Confinement by zero-point motion across flat valleys

(a) A particle in four dimensions has H = −∇² + V with V = 2x²y² + 18x²z² + x²u²/2 + z²u²/2 (ħ²/2m = 1). E₀ is its lowest energy. V vanishes along every axis. Show that the spectrum is discrete all the same, and enclose E₀.
(b) As in (a), with V = 2x²y² + 18x²z² + 2x²u² + z²u²/2.
(c) As in (a), with V = 2x²y² + 18x²z² + 8x²u² + z²u²/2.

Bounds are rounded outwards (lower ones down, upper ones up), and the constant 1.018 is rounded down. Percentage gaps come from the rounded numbers as printed.

(a) Split each term 2kx²y² of V into equal halves. One borrows a share s of y's kinetic energy, with −s∂²/∂y² + kx²y² ≥ √(sk)|x|, and the other borrows likewise from x. What is left separates, and −μ∂²/∂x² + g|x| ≥ 1.018(μg²)^(1/3) by the first zero of Ai′. That operator has a discrete spectrum, so H has too.

Let x lend 9/64, y lend 9/16, z lend 1/4 and u lend 9/64 to each term that contains it. Then
  x: μ = 1 − 3(9/64) = 37/64, g = √((9/16)·1) + √((1/4)·9) + √((9/64)·(1/4)) = 3/4 + 3/2 + 3/16 = 39/16, μg² = 56277/16384
  y: μ = 1 − (9/16) = 7/16, g = √((9/64)·1) = 3/8, μg² = 63/1024
  z: μ = 1 − 2(1/4) = 1/2, g = √((9/64)·9) + √((9/64)·(1/4)) = 9/8 + 3/16 = 21/16, μg² = 441/512
  u: μ = 1 − 2(9/64) = 23/32, g = √((9/64)·(1/4)) + √((1/4)·(1/4)) = 3/16 + 1/4 = 7/16, μg² = 1127/8192
so E₀ ≥ 1.018[(56277/16384)^(1/3) + (63/1024)^(1/3) + (441/512)^(1/3) + (1127/8192)^(1/3)] > 3.43.

Upper bound. Let ψ² be Gaussian with variances (α, β, δ, ε) and mean 0, so that its kinetic energy is 1/(4α) + 1/(4β) + 1/(4δ) + 1/(4ε). Here ⟨V⟩ = 2αβ + 18αδ + αε/2 + δε/2. With α = 1/6, β = 5/6, δ = 1/4 and ε = 7/6, E₀ ≤ (3/2 + 3/10 + 1 + 3/14) + (5/18 + 3/4 + 7/72 + 7/48) = 7199/1680 < 4.29.

So 3.43 ≤ E₀ ≤ 4.29, a gap of 20% of the upper bound.

(b) Let x lend 9/64, y lend 9/16, z lend 1/4 and u lend 1/4 to each term that contains it. Then
  x: μ = 1 − 3(9/64) = 37/64, g = √((9/16)·1) + √((1/4)·9) + √((1/4)·1) = 3/4 + 3/2 + 1/2 = 11/4, μg² = 4477/1024
  y: μ = 1 − (9/16) = 7/16, g = √((9/64)·1) = 3/8, μg² = 63/1024
  z: μ = 1 − 2(1/4) = 1/2, g = √((9/64)·9) + √((1/4)·(1/4)) = 9/8 + 1/4 = 11/8, μg² = 121/128
  u: μ = 1 − 2(1/4) = 1/2, g = √((9/64)·1) + √((1/4)·(1/4)) = 3/8 + 1/4 = 5/8, μg² = 25/128
so E₀ ≥ 1.018[(4477/1024)^(1/3) + (63/1024)^(1/3) + (121/128)^(1/3) + (25/128)^(1/3)] > 3.65.

Upper bound. Here ⟨V⟩ = 2αβ + 18αδ + 2αε + δε/2. With α = 1/6, β = 1, δ = 1/3 and ε = 2/3, E₀ ≤ (3/2 + 1/4 + 3/4 + 3/8) + (1/3 + 1 + 2/9 + 1/9) = 109/24 < 4.55.

So 3.65 ≤ E₀ ≤ 4.55, a gap of 20% of the upper bound.

(c) Let x lend 4/25, y lend 49/100, z lend 1/4 and u lend 1/4 to each term that contains it. Then
  x: μ = 1 − 3(4/25) = 13/25, g = √((49/100)·1) + √((1/4)·9) + √((1/4)·4) = 7/10 + 3/2 + 1 = 16/5, μg² = 3328/625
  y: μ = 1 − (49/100) = 51/100, g = √((4/25)·1) = 2/5, μg² = 51/625
  z: μ = 1 − 2(1/4) = 1/2, g = √((4/25)·9) + √((1/4)·(1/4)) = 6/5 + 1/4 = 29/20, μg² = 841/800
  u: μ = 1 − 2(1/4) = 1/2, g = √((4/25)·4) + √((1/4)·(1/4)) = 4/5 + 1/4 = 21/20, μg² = 441/800
so E₀ ≥ 1.018[(3328/625)^(1/3) + (51/625)^(1/3) + (841/800)^(1/3) + (441/800)^(1/3)] > 4.08.

Upper bound. Here ⟨V⟩ = 2αβ + 18αδ + 8αε + δε/2. With α = 1/6, β = 1, δ = 1/3 and ε = 1/3, E₀ ≤ (3/2 + 1/4 + 3/4 + 3/4) + (1/3 + 1 + 4/9 + 1/18) = 61/12 < 5.09.

So 4.08 ≤ E₀ ≤ 5.09, a gap of 20% of the upper bound.